Moment hierarchy for the spin-1/2 Heisenberg model on a six-coordinated tetragonal net, J = (1, 0.2)

Spins 1/2 sit on an infinite six-coordinated tetragonal net. Its 3D cell has two sites (A1, A2), and A2(−1,0,0) is A2 shifted by (−1,0,0) cells. Each cell's six bonds form two symmetry classes:
class 1, J₁ = 1: A1–A2, A1–A2(−1,0,0), A1–A2(−1,−1,0), A1–A2(0,−1,−1) (making a connected net)
class 2, J₂ = 0.2: A1–A1(0,0,1), A2–A2(0,0,1) (making chains)
H = Σ J Sᵢ·Sⱼ counts each bond once, with ħ = 1. Bound the ground-state energy per site, e.

Bounds and proved ranges are rounded outwards (lower ends down, upper ends up), and a tiny safety margin can shift even round values. Gaps and percentages come from the printed numbers.

Let c₁, c₂ be the means of ⟨S·S⟩ over each class. Then e = 2c₁ + 0.2 c₂. Squares give a first bound. Their four-spin terms cancel by S×S = iS, and an unbonded pair is given its extreme S·S.
Let S be A1's spin, and L₁ the sum over A2, A2(−1,0,0), A2(−1,−1,0), A2(0,−1,−1) and L₂ the sum over A1(0,0,1), A1(0,0,−1). For U = −3.12 S − 0.5 L₁ − 0.09 L₂ + iS×(L₁ + 0.17 L₂) and V = 1.56 + S·(L₁ + 0.17 L₂),
  0 ≤ U†·U + V² = 9.7344 + 10.48 S·L₁ + 2.0933 S·L₂ + L₁² + 0.345 L₁·L₂ + 0.029775 L₂².
On average S·L₁ = 4c₁, S·L₂ = 2c₂, L₁² ≤ 6, L₁·L₂ ≤ 2 and L₂² ≤ 2, so 41.92 c₁ + 4.1866 c₂ ≥ −16.48395.
Multiplying by 0.04771 gives e ≥ −0.78645 + R, with the remainder R = −0.000004 c₁ + 0.00026 c₂ (rounded away from zero). Since c₁ ≤ 1/4 and c₂ ≥ −3/4, R ≥ −0.0002. So e ≥ −0.7867.

Any state bounds e from above. These repeat a unit along the given cell vectors, perhaps with commuting or disjoint gates on top, so that interval arithmetic can evaluate them on the infinite lattice.
optimized unit | repeated by | e ≤
twelve unentangled spins | (1,1,0) (1,−1,−1) (0,0,3) | −0.4580
twelve spins with 36 commuting gates exp(−iθSᶻSᶻ), one a bond, in local axes | (1,1,0) (1,−1,−1) (0,0,3) | −0.5947
one 14-site cluster | (1,2,0) (1,0,1) (1,−1,−2) | −0.5653
one 14-site cluster joined by three 4-site and one 2-site gate | (1,2,0) (1,0,1) (1,−1,−2) | −0.6178

The matrix ⟨P†Q⟩ over any list of operators is positive semidefinite in every state. A ground state averaged over symmetries keeps its energy, so entries can be equated under translations and 16 point operations, and many vanish or coincide by spin symmetries and time reversal. Optimizing over the remaining entries, or moments, is a semidefinite program, whose dual certificate is verified in interval arithmetic. The list is centred on A1, with 1 included, and reach is the sum of an operator's sites' distances from the centre, in bonds. For example, with A1, A2, A1(0,0,1) as sites 0 to 2, the matrix's real part, summed over components, includes
P \ Q | S₀ | S₁ | S₂ | iS₀×S₁ | iS₀×S₂
S₀ | 3/4 | c₁ | c₂ | −c₁ | −c₂
S₁ | c₁ | 3/4 | ⟨S₁·S₂⟩ | c₁ | 0
S₂ | c₂ | ⟨S₁·S₂⟩ | 3/4 | 0 | c₂
iS₀×S₁ | −c₁ | c₁ | 0 | 3/8 − (1/2)c₁ | (1/2)⟨S₁·S₂⟩
iS₀×S₂ | −c₂ | 0 | c₂ | (1/2)⟨S₁·S₂⟩ | 3/8 − (1/2)c₂

rung | operators added (how many) | moments | e ≥ | relative gap to −0.6178 | uncertified c₁, c₂ | seconds
1 | Sᵢ to reach 1 (7) | 7 | −1.6501 | 167% | −0.75, −0.75 | <0.1
2 | Sᵢ to reach 3 (75) | 70 | −1.3861 | 124% | −0.69, −0.05 | <0.1
3 | Sᵢ·Sⱼ on bonds to reach 4 (48) | 140 | −0.9458 | 53% | −0.45, −0.22 | 0.1
4 | Sᵢ×Sⱼ on bonds to reach 4 (48) | 277 | −0.6846 | 11% | −0.34, −0.02 | 0.3
5 | rank-2 SᵢSⱼ on bonds to reach 4 (48) | 277 | −0.6846 | 11% | −0.34, −0.02 | 0.3
6 | products of spins two steps apart to reach 3 (183) | 1007 | −0.6718 | 8.7% | −0.33, −0.02 | 2
7 | three-spin products to reach 2 (60) | 1150 | −0.6704 | 8.5% | −0.33, −0.02 | 3
8 | Sᵢ to reach 4 (157); Sᵢ·Sⱼ on bonds to reach 6 (150); Sᵢ×Sⱼ on bonds to reach 5 (126); rank-2 SᵢSⱼ on bonds to reach 6 (150); three-spin products to reach 4 (212) | 4214 | −0.6596 | 6.8% | −0.33, −0.01 | 62
Rank 2 is the symmetric traceless part of the tensor product, and pairs two steps apart get all three products. Three-spin products live on connected triples, as Sᵢ(Sⱼ·Sₖ) and Sᵢ·(Sⱼ×Sₖ). The levels of a four-arm star require 4c₁ ≥ −1.5, but rungs 1, 2 and 3 have −3.00, −2.76 and −1.80. Rung 4 has −1.36.

Starting from rung 7's −0.6704, each group of operators is either dropped or extended by one shell, and the extensions' gains were used to choose rung 8:
operators | e ≥ if dropped | next reach (how many) | moments | e ≥ if extended
Sᵢ | −0.6960 | 4 (157) | 1761 | −0.6677
Sᵢ·Sⱼ on bonds | −0.6709 | 5 (126) | 1539 | −0.6698
Sᵢ×Sⱼ on bonds | −0.6909 | 5 (126) | 1917 | −0.6652
rank-2 SᵢSⱼ on bonds | −0.6704 | 5 (126) | 2306 | −0.6704
products of spins two steps apart | −0.6818 | not run | – | –
three-spin products | −0.6718 | 3 (180) | 1458 | −0.6645
Dropping Sᵢ costs most, 0.0256 or 49% of that rung's gap. Of the extensions that were run, that of three-spin products gains most, 0.0059 or 11% of that rung's gap. Adding Sᵢ·Sⱼ on bonds gained 0.4403 at first, but only 0.0005 of that is lost by dropping them now.

Rung 8 raises the −0.7867 worked out above to −0.6596, with a separate certificate that isn't printed. So −0.6596 ≤ e ≤ −0.6178, which is 0.1598 to 0.2016 below the unentangled state's −0.4580. Diagonalizing 20 sites with periods (1,2,0) (1,0,2) (1,−1,−2) gives an uncertified −0.6542. Minimizing and maximizing a mean under rung 7 and e ≤ −0.6178 bounds it too.
symmetry-averaged mean | rung 8, uncertified | best trial state | proved range
c₁ | −0.329 | −0.325 | −0.343 to −0.282
c₂ | −0.006 | 0.156 | −0.267 to 0.221
S·S on A1–A2(0,−1,0) (2 steps) | −0.069 | not run | −0.247 to 0.129
S·S on A1–A1(1,0,0) (2 steps) | 0.143 | not run | 0.011 to 0.230
S·S on A1–A2(0,−1,1) (3 steps) | 0.118 | not run | ≥ −0.298
S·S on A1–A1(1,0,1) (3 steps) | −0.096 | not run | ≥ −0.299
S·S on A1–A2(1,−1,0) (4 steps) | 0.049 | not run | not run

At other values of J₂, rung 7 and a state with commuting gates, its repeating unit and angles chosen afresh for each row, give these bounds, beside the rung's uncertified means:
J₂ | e ≥ | e ≤ | relative gap | c₁ | c₂ | S·S on A1–A2(0,−1,0)
−0.4 | −0.7553 | −0.7172 | 5.3% | −0.34 | 0.20 | −0.21
−0.2 | −0.7173 | −0.6775 | 5.9% | −0.34 | 0.18 | −0.19
0 | −0.6848 | −0.6394 | 7.1% | −0.34 | 0.14 | −0.16
0.4 | −0.6888 | −0.6078 | 13% | −0.31 | −0.15 | 0.03
0.6 | −0.7272 | −0.6480 | 12% | −0.30 | −0.23 | 0.07
1 | −0.8372 | −0.7400 | 13% | −0.26 | −0.31 | 0.12